A strict-correlation bound on the ground state of five electrons hopping on 6 sites of a triangular lattice

A finite lattice model has five spin-½ electrons, at most two per site. Along two unit vectors at 60°, the sites are A (1,0), B (2,0), C (0,1), D (1,1), E (2,1), F (3,1):

   A B
  C D E F

The Coulomb pair energy 60/r is rounded to w = 60, 35, 30, 23, 20 at squared distances r² = 1, 3, 4, 7, 9. A pair on one site has w = 90. An attraction −w to each of B, C and F (−90 on the site itself) gives the rounded site energies v = A −143, B −160, C −145, D −150, E −150, F −145. With n_i counting the particles on site i, the Hamiltonian is Ĥ = T + Σ v_i n_i + W, where W is the total repulsion and T hops with amplitude −t = −10 along the bonds AB, AC, AD, BD, BE, CD, DE, EF. E₀ is its lowest eigenvalue.

Bounds are rounded outwards (lower ones down, upper ones up). Gaps come from the printed numbers.

The pair energies are
   A  B  C  D  E  F
A 90 60 60 60 35 23
B    90 35 60 60 35
C       90 60 30 20
D          90 60 30
E             90 60
F                90

Upper bounds. Without hopping, the best configuration (list of occupied sites) is BCCFF, with repulsion 35 + 35 + 35 + 35 + 90 + 20 + 20 + 20 + 20 + 90 = 400 and site energy −740, so E₀ ≤ −340. A trial vector from diagonalizing 300 states of least |S_z| gives E₀ ≤ −385.46, with ⟨n⟩ = A 0.49, B 0.94, C 1.23, D 0.32, E 0.35, F 1.67. Gaps are relative to the 45.46 that hopping gains.

Lower bounds. For any potential u, Ĥ = (T + Σ (v_i + u_i) n_i) + (W − Σ u_i n_i). The first part describes free fermions, and is at least the sum of its lowest filled levels, which are rounded down here. The second is classical, and is at least its minimum over the 126 configurations.
1. Take u = 0. The filled levels sum to −2·181.04 − 2·157.22 − 151.57 = −828.09. The classical minimum is 400, at BCCFF. So E₀ ≥ −428.09 (gap 94%).
2. Take u = −v, which leaves bare hopping. The filled levels sum to −2·29.81 − 2·10.42 + 0.00 = −80.46. The classical minimum is 400 − 740 = −340, at BCCFF. So E₀ ≥ −420.46 (gap 77%).
3. Take the mean field of the trial occupations, Σ_{j≠i} w_ij ⟨n_j⟩ + 45⟨n_i⟩, rounded and shifted: u = (47, 38, 6, 70, 71, 0). The filled levels sum to −2·146.88 − 2·144.54 − 128.66 = −711.50. The classical minimum is 476 − 235 = 241, at AADEF. So E₀ ≥ −470.50 (gap 187%).
4. Maximize over u, which is Kohn–Sham theory with the strictly correlated functional, and round: u = (7, 16, 3, 22, 18, 0). The filled levels sum to −2·166.33 − 2·150.52 − 143.56 = −777.26. The classical minimum is 418 − 44 = 374, at ABCEF (tied with BCDFF). So E₀ ≥ −403.26 (gap 39%).

Before u is rounded, mixtures of the free ground states and of the classical minima share one density, A 0.58, B 1.00, C 1.00, D 0.42, E 0.58, F 1.42 (uncertified). The determinant of the filled levels is itself a trial state, with energy at most −370.9. The gap of 17.80 has two sources: the trial vector lies 7.31 above step 4's sum of levels and 10.49 above its classical minimum. Eight of the vector's likeliest configurations are
configuration | repulsion W | Σu | W − Σu above its minimum | probability
ABCFF | 401 | 26 | 1 | 0.203
BCDFF | 415 | 41 | 0 | 0.142
BCCFF | 400 | 22 | 4 | 0.137
ABCEF | 418 | 44 | 0 | 0.099
BCCEF | 415 | 40 | 1 | 0.081
BBCFF | 430 | 35 | 21 | 0.053
BCDEF | 450 | 59 | 17 | 0.039
ACDFF | 416 | 32 | 10 | 0.036

Changing the hopping, with u optimized anew and each gap relative to that hopping's gain:
t | E₀ ≥, with u = 0 | E₀ ≥, best u | E₀ ≤ | gap
1 | −372.0 | −341.88 | −341.09 | 72%
3 | −380.3 | −352.76 | −347.37 | 73%
10 | −428.1 | −403.26 | −385.46 | 39%
30 | −586.4 | −557.04 | −529.75 | 14%
100 | −1148.6 | −1114.79 | −1081.23 | 4.5%